Two qubits with antisymmetric exchange, and two modes with longitudinal and transverse coupling

With Pauli matrices X, Y, Z and untruncated oscillators a and b, in units of a's quantum,
H = 0.5(Z₁ + Z₂) + X₁Z₂ − Z₁X₂ + a†a + 1.5b†b + 0.3(Z₁ + Z₂)(a + a†) + 0.5(X₁ − X₂)(b + b†).
Bound the ground energy E from below, by sums of squares and by constraints on the ground state's moments.

Bounds are rounded outwards (lower ones down, upper ones up). Gaps and percentages come from the printed numbers, unless stated otherwise.

H is real. A Ritz state with up to 8 quanta gives E ≤ −2.58182354, which is S ≈ 0.346 below the uncoupled level at −2.236. Dropping the squares A†A with A = 0.3(Z₁ + Z₂) + a and 1.5A†A with A = (1/3)(X₁ − X₂) + b leaves −77/150 + 0.5(Z₁ + Z₂) + (1/3)X₁X₂ + X₁Z₂ − Z₁X₂ − 0.18Z₁Z₂, so E ≥ −2.7996, a gap of 0.63 S.

Any other squares A†A may be dropped too, if what remains acts on the qubits alone. Letting A combine a, a†, b, b† and qubit operators of the same symmetry gives −2.6033, closing 90% of that gap. Further terms in A, the best pair first, with the runners-up in brackets:
Y₁Y₂a and Y₁Y₂a†: −2.5912, 96% closed (in their place, the pair with Y₁Y₂b would reach about −2.5914 and that with X₁X₂a −2.5930).
iY₁b and iY₁b†: −2.5886, 97% closed (in their place, the pair with iY₂b would reach about −2.5886 and that with X₁X₂a −2.5886).
Z₁a and Z₁a†: −2.5867, 98% closed (in their place, the pair with Z₂a would reach about −2.5870 and that with iY₁X₂b −2.5870).
X₂b and X₂b†: −2.5844, 99% closed (in their place, the pair with Z₁b would reach about −2.5852 and that with X₁b −2.5856).
Z₁X₂b and Z₁X₂b†: −2.5837, 99% closed (in their place, the pair with Z₁Z₂b would reach about −2.5838 and that with iY₁a −2.5838).

Allowing every A that is linear in the oscillators is the same as minimizing ⟨H⟩ over moments of degree 2 with all ⟨A†A⟩ ≥ 0, and gives −2.58201. An eigenstate also has ⟨[H, O]⟩ = 0, which that optimum violates. Of the most violated cases, these four gain most, with shares from unrounded bounds:
[H, Y₁Y₂a] = −0.3i(X₁Y₂ + Y₁X₂) − i(X₁Y₂a + Y₁X₂a) − Y₁Y₂a − 0.6i(X₁Y₂a² + X₁Y₂a†a + Y₁X₂a² + Y₁X₂a†a) − i(Y₁Z₂ab + Y₁Z₂b†a − Z₁Y₂ab − Z₁Y₂b†a) has the mean 0.0043. Imposed alone, it closes 2.7% of what is left.
[H, X₁X₂a] = 0.3i(X₁Y₂ + Y₁X₂) − 2i(Y₁a − Y₂a) − X₁X₂a + i(X₁Y₂a + Y₁X₂a) + 0.6i(X₁Y₂a² + X₁Y₂a†a + Y₁X₂a² + Y₁X₂a†a) has the mean −0.0037. Imposed alone, it closes 1.4% of what is left.
[H, iX₁Y₂a] = 0.3(X₁X₂ − Y₁Y₂) + 2X₂a + X₁X₂a − Y₁Y₂a − iX₁Y₂a + 0.6(X₁X₂a² + X₁X₂a†a − Y₁Y₂a² − Y₁Y₂a†a) + X₁Z₂ab + X₁Z₂b†a has the mean 0.0043. Imposed alone, it closes 1.3% of what is left.
[H, iY₁X₂a] = 0.3(X₁X₂ − Y₁Y₂) − 2X₁a + X₁X₂a − Y₁Y₂a − iY₁X₂a + 0.6(X₁X₂a² + X₁X₂a†a − Y₁Y₂a² − Y₁Y₂a†a) − Z₁X₂ab − Z₁X₂b†a has the mean 0.0043. Imposed alone, it closes 1.3% of what is left.
A ground state has ⟨O†[H, O]⟩ ≥ 0 as well, since O cannot lower its energy. The cases that limit the fourth moments are
O = a²: ⟨0.6(Z₁a†²a + Z₂a†²a) + 2a†²a²⟩ ≤ 0.
O = ab: ⟨0.5(X₁a†b†a − X₂a†b†a) + 0.3(Z₁a†b†b + Z₂a†b†b) + 2.5a†b†ab⟩ ≤ 0.
O = b²: ⟨X₁b†²b − X₂b†²b + 3b†²b²⟩ ≤ 0.

In the table O runs over the products whose commutator fits the degree, and ⟨Oᵢ†[H, Oⱼ]⟩ is a positive matrix.
constraints | moments | lower bound | gap/S | time
degree 2: squares | 125 | −2.58201 | 5.4e-4 | 40 ms
and [H, O] | 125 | −2.58195 | 3.7e-4 | 40 ms
and O†[H, O] | 125 | −2.58195 | 3.7e-4 | 0.1 s
degree 4: squares alone | 571 | −2.58201 | 5.4e-4 | 0.9 s
and O†[H, O] for O = a², ab, b² | 571 | −2.581835 | 3.3e-5 | 0.5 s
and [H, O] | 571 | −2.5818289 | 1.5e-5 | 0.7 s
and O†[H, O] | 571 | −2.58182360* | 1.7e-7 | 2 s
*Proved, but the solver was too inaccurate to tell whether these constraints give more.
Squares of degree 4 alone gain nothing, as their quartic terms cannot cancel. The solver's residuals are bounded with the ground state's ‖aᵏψ‖ ≤ 0.6ᵏ and ‖bᵏψ‖ ≤ (2/3)ᵏ, which follow from taking those powers for O. Maximizing ⟨H⟩ under the last row's constraints gives E ≤ −2.5818235 with no trial state.

With ⟨H⟩ held below the Ritz bound, the sixth row encloses these moments of the equal mixture of ground states:
moment | first row's optimum (uncertified) | proved
⟨Z₁⟩ | −0.575 | [−0.5755, −0.5754]
⟨Z₂⟩ | −0.575 | [−0.5755, −0.5754]
⟨X₁Z₂⟩ | −0.777 | [−0.7772, −0.7771]
⟨Z₁X₂⟩ | 0.777 | [0.7771, 0.7772]
⟨Z₁a⟩ | −0.252 | [−0.2514, −0.2513]
⟨Z₂a⟩ | −0.252 | [−0.2514, −0.2513]
⟨X₁b⟩ | −0.242 | [−0.2420, −0.2419]
⟨X₂b⟩ | 0.242 | [0.2419, 0.2420]
⟨a²⟩ | 0.151 | [0.1508, 0.1509]